Free energy of the Ising antiferromagnet in a field on the checkerboard lattice

The infinite checkerboard lattice has sites A and B in each cell (x,y). The bonds are A–A(1,0), A–B, A–B(1,0), A–B(0,−1), A–B(1,−1), B–B(0,1) and their translates, where a bare letter means cell 0. Each site has a spin + or −, and δᵢⱼ is 1 for equal spins and 0 otherwise, while uᵢ is 1 for + and 0 for −. The Boltzmann weight has a factor (2/3)^δᵢⱼ for each bond and 5^uᵢ for each site. Up to a shift of the energy's zero, that is H = −ΣJσᵢσⱼ − hΣσᵢ with βJ = −0.203 and βh = 0.805. Z sums these weights on a box of N sites with free boundaries. Bound p = lim (ln Z)/N, which is −βf per site.

Bounds are rounded outwards (lower ones down, upper ones up). Gaps and percentages come from the printed numbers, unless stated otherwise.

Give the states +, − independent probabilities (15/22, 7/22) on every site. By Gibbs–Bogoliubov, p is at least any state's entropy plus its mean log weight, here 0.6255 + 1.6983 ln(2/3) + (15/22) ln 5, so p ≥ 1.0342.

Order the sites by y, then x, then letter, and write the weight as a product of one factor W per site, which depends on that site and on a few earlier ones, its shield. Summing over the last site turns its W into a number R(shield), and so on backwards, so each site multiplies Z by between min R and max R. Moving a positive factor from some sites in one W to their translates in another leaves p unchanged, and can make R more even. Each site is numbered 0, and its shield 1, 2, … is the first k of its list.
A: A(−1,0), B(1,−1), B(0,−1), B(2,−1), B(−1,0), B(3,−1), B(−2,0), B(4,−1), B(−3,0), B(5,−1)
B: A, A(−1,0), B(0,−1), B(−1,0), B(−2,0), B(1,−1), B(2,−1), B(−3,0), B(3,−1), B(−4,0)

With nothing moved, only the sites that interact with site 0 matter.
A: W = (2/3)^(δ₀₁ + δ₀₂ + δ₀₃) · 5^u₀, so R(+++) = 40/27 + 1 = 67/27, R(++−) = R(+−+) = R(−++) = 20/9 + 2/3 = 26/9, R(+−−) = R(−+−) = R(−−+) = 10/3 + 4/9 = 34/9, R(−−−) = 5 + 8/27 = 143/27.
B: W = (2/3)^(δ₀₁ + δ₀₂ + δ₀₃) · 5^u₀, so R(+++) = 40/27 + 1 = 67/27, R(++−) = R(+−+) = R(−++) = 20/9 + 2/3 = 26/9, R(+−−) = R(−+−) = R(−−+) = 10/3 + 4/9 = 34/9, R(−−−) = 5 + 8/27 = 143/27.
Hence 67/27 × 67/27 ≤ e^(2p) ≤ 143/27 × 143/27, and 0.908 ≤ p ≤ 1.668.

At k = 3, move factors from 1 of A to 0 of A; 2 of A to 0 of B; 3 of A to 0 of B; 1 of B to 0 of A; 2 of B to 0 of A and 3 of B to 0 of B.
A: W = (2/3)^(δ₀₁ + δ₀₂ + δ₀₃) · 5^u₀ · (5/6)^(3u₀ − u₁ − u₂ − u₃), so R(+++) = 1.481 + 1.728 = 3.209, R(++−) = R(+−+) = R(−++) = 1.852 + 0.960 = 2.812, R(+−−) = R(−+−) = R(−−+) = 2.315 + 0.533 = 2.848, R(−−−) = 2.894 + 0.296 = 3.190.
B: W = (2/3)^(δ₀₁ + δ₀₂ + δ₀₃) · 5^u₀ · (5/6)^(3u₀ − u₁ − u₂ − u₃), so R(+++) = 1.481 + 1.728 = 3.209, R(++−) = R(+−+) = R(−++) = 1.852 + 0.960 = 2.812, R(+−−) = R(−+−) = R(−−+) = 2.315 + 0.533 = 2.848, R(−−−) = 2.894 + 0.296 = 3.190.
Hence, rounding outwards, 2.811 × 2.811 ≤ e^(2p) ≤ 3.210 × 3.210, and 1.033 ≤ p ≤ 1.167.

Next, arbitrary moved factors are optimized for each side separately, the lower one by a local search. The upper bound is then the Markov entropy decomposition, which replaces the entropy per site by that of a site given its shield. Gaps are relative to Δ = p − 0.8897, the gain over uniformly random states, which is 0.182 at the midpoint of the best bounds.
k | shield states | p ≥ | p ≤ | gap/Δ | time
3 | 16 | 1.062 | 1.079 | 9.3% | 0.1 s
4 | 32 | 1.0695 | 1.0741 | 2.5% | 0.1 s
5 | 64 | 1.0696 | 1.0733 | 2.0% | 0.2 s
6 | 128 | 1.07143 | 1.07228 | 0.47% | 0.2 s
7 | 256 | 1.07164 | 1.07204 | 0.22% | 0.4 s
8 | 512 | 1.07178 | 1.07193 | 0.082% | 0.9 s
9 | 1,024 | 1.071830 | 1.071891 | 0.034% | 3 s
10 | 2,048 | 1.071847 | 1.071872 | 0.014% | 10 s

Adding B(3,−1) for A and B(1,−1) for B at k = 6 divides the gap by 4.4, while adding B(−1,0) for A and B(−2,0) for B at k = 5 removes 20% of it. The Bethe approximation, 1.0806, lies 4.8% of Δ above the best upper bound. At k = 8, the upper bound is 1.668 with nothing moved, 1.1639 with one-site factors, 1.07284 with pairs, 1.07194 with triples and 1.07193 with four-site factors, as with all factors. Leaving one site that doesn't interact with site 0 out of a k = 8 shield raises the unrounded upper bound by these shares of Δ: for A, B(2,−1) 3.7%, B(−1,0) 0.35%, B(3,−1) 0.33%, B(−2,0) 0.055%, B(4,−1) 0.059%; for B, B(−1,0) 2.0%, B(−2,0) 0.29%, B(1,−1) 0.33%, B(2,−1) 0.11%, B(−3,0) 0.057%.

The local distribution that attains the k = 10 upper bound has, uncertified, ⟨δᵢⱼ⟩ = 0.499 and ⟨uᵢ⟩ = 0.666, against 0.566 and 0.682 in the product state. With the weight 5^(uᵢ) changed to w^(uᵢ), w = 500/101 gives p ≤ 1.065246 and w = 101/20 gives p ≤ 1.078507. As p is convex in ln w, with slope ⟨uᵢ⟩, chords to p ≥ 1.071847 prove 0.6633 ≤ ⟨uᵢ⟩ ≤ 0.6694, averaged over sites.